A hexagon in the magnetic field B = 2.5

The vertices are (2, 0), (3, 0), (5, 1), (2, 3), (0, 2) and (0, 1). Bound the lowest eigenvalue λ₁ of the continuum (−i∇ − A)², with curl A = B and hard walls.

Bounds, including that on |A|, are rounded outwards (lower ones down, upper ones up). Percentages come from the printed bounds.

The flux is 2.5×9/2π = 3.58 quanta. Take A = B(−0.6y + 0.9, 0.4x − 1).

corner | A/B | squared
(2, 0) | (0.9, −0.2) | 0.85
(3, 0) | (0.9, 0.2) | 0.85
(5, 1) | (0.3, 1) | 1.09
(2, 3) | (−0.9, −0.2) | 0.85
(0, 2) | (−0.3, −1) | 1.09
(0, 1) | (0.3, −1) | 1.09

So |A| ≤ 1.05B, and by the triangle inequality no √λₙ moves faster than 1.05 per unit of B. If the bound so carried for level n exceeds Ritz value n − 1, Lehmann–Goerisch restores tight lower bounds below n. Each step thus spends at least one level. At B = 0, where Lehmann–Goerisch starts the chain from Liu's bound on a higher level, 2.3968 ≤ λ₁ ≤ 2.3970. Each row carries one bound to the next field, checks it against the Ritz value below it, and encloses λ₁ there.

at the old B | new B | carried bound | Ritz | λ₁
λ₂₄ ≥ 40.92 | 0.02 | (√40.92 − 0.021)² ≥ 40.65 | λ₂₃ ≤ 39.91 | 2.396 to 2.397
λ₂₂ ≥ 38.58 | 0.08 | (√38.58 − 0.063)² ≥ 37.80 | λ₂₁ ≤ 36.95 | 2.397 to 2.398
λ₂₁ ≥ 36.67 | 0.22 | (√36.67 − 0.147)² ≥ 34.91 | λ₂₀ ≤ 34.39 | 2.403 to 2.404
λ₂₀ ≥ 34.06 | 0.24 | (√34.06 − 0.021)² ≥ 33.81 | λ₁₉ ≤ 33.41 | 2.404 to 2.405
λ₁₈ ≥ 32.44 | 0.4 | (√32.44 − 0.168)² ≥ 30.55 | λ₁₇ ≤ 30.26 | 2.417 to 2.418
λ₁₇ ≥ 29.95 | 0.58 | (√29.95 − 0.189)² ≥ 27.91 | λ₁₆ ≤ 27.66 | 2.440 to 2.442
λ₁₆ ≥ 27.43 | 0.62 | (√27.43 − 0.042)² ≥ 26.99 | λ₁₅ ≤ 26.71 | 2.447 to 2.448
λ₁₅ ≥ 26.54 | 0.66 | (√26.54 − 0.042)² ≥ 26.10 | λ₁₄ ≤ 25.91 | 2.453 to 2.455
λ₁₄ ≥ 25.67 | 0.76 | (√25.67 − 0.105)² ≥ 24.61 | λ₁₃ ≤ 24.44 | 2.472 to 2.473
λ₁₃ ≥ 24.25 | 1 | (√24.25 − 0.252)² ≥ 21.83 | λ₁₂ ≤ 21.59 | 2.527 to 2.528
λ₁₂ ≥ 21.52 | 1.08 | (√21.52 − 0.084)² ≥ 20.74 | λ₁₁ ≤ 20.55 | 2.548 to 2.549
λ₁₁ ≥ 20.46 | 1.18 | (√20.46 − 0.105)² ≥ 19.52 | λ₁₀ ≤ 19.38 | 2.577 to 2.578
λ₁₀ ≥ 19.28 | 1.48 | (√19.28 − 0.315)² ≥ 16.61 | λ₉ ≤ 16.54 | 2.679 to 2.680
λ₉ ≥ 16.41 | 1.56 | (√16.41 − 0.084)² ≥ 15.73 | λ₈ ≤ 15.60 | 2.710 to 2.711
λ₈ ≥ 15.52 | 1.7 | (√15.52 − 0.147)² ≥ 14.38 | λ₇ ≤ 14.30 | 2.768 to 2.769
λ₇ ≥ 14.23 | 1.98 | (√14.23 − 0.294)² ≥ 12.09 | λ₆ ≤ 11.93 | 2.896 to 2.897
λ₆ ≥ 11.89 | 2.22 | (√11.89 − 0.252)² ≥ 10.21 | λ₅ ≤ 10.12 | 3.019 to 3.020
λ₅ ≥ 10.10 | 2.38 | (√10.10 − 0.168)² ≥ 9.060 | λ₄ ≤ 8.920 | 3.108 to 3.109
λ₄ ≥ 8.901 | 2.5 | (√8.901 − 0.126)² ≥ 8.165 | λ₃ ≤ 6.514 | 3.17810 to 3.17818

After 19 steps with 631 quintic functions (4.4 s), 3.17810 ≤ λ₁ ≤ 3.17818, a width of 0.010% of the magnetic shift, which is about 3.17818 − 2.3968 = 0.78138. Also 4.520 ≤ λ₂ ≤ 4.521 and 6.513 ≤ λ₃ ≤ 6.514. The Landau bound λ₁ ≥ B reaches 79% of λ₁, and the diamagnetic bound, which is the field-free 2.3968, reaches 75%. Uncertified, the field-free state has the position covariance C ≈ [0.403, −0.059; −0.059, 0.213], so its shift B² det C/tr C ≈ 0.836 in the best linear gauge is 1.07 times the true one.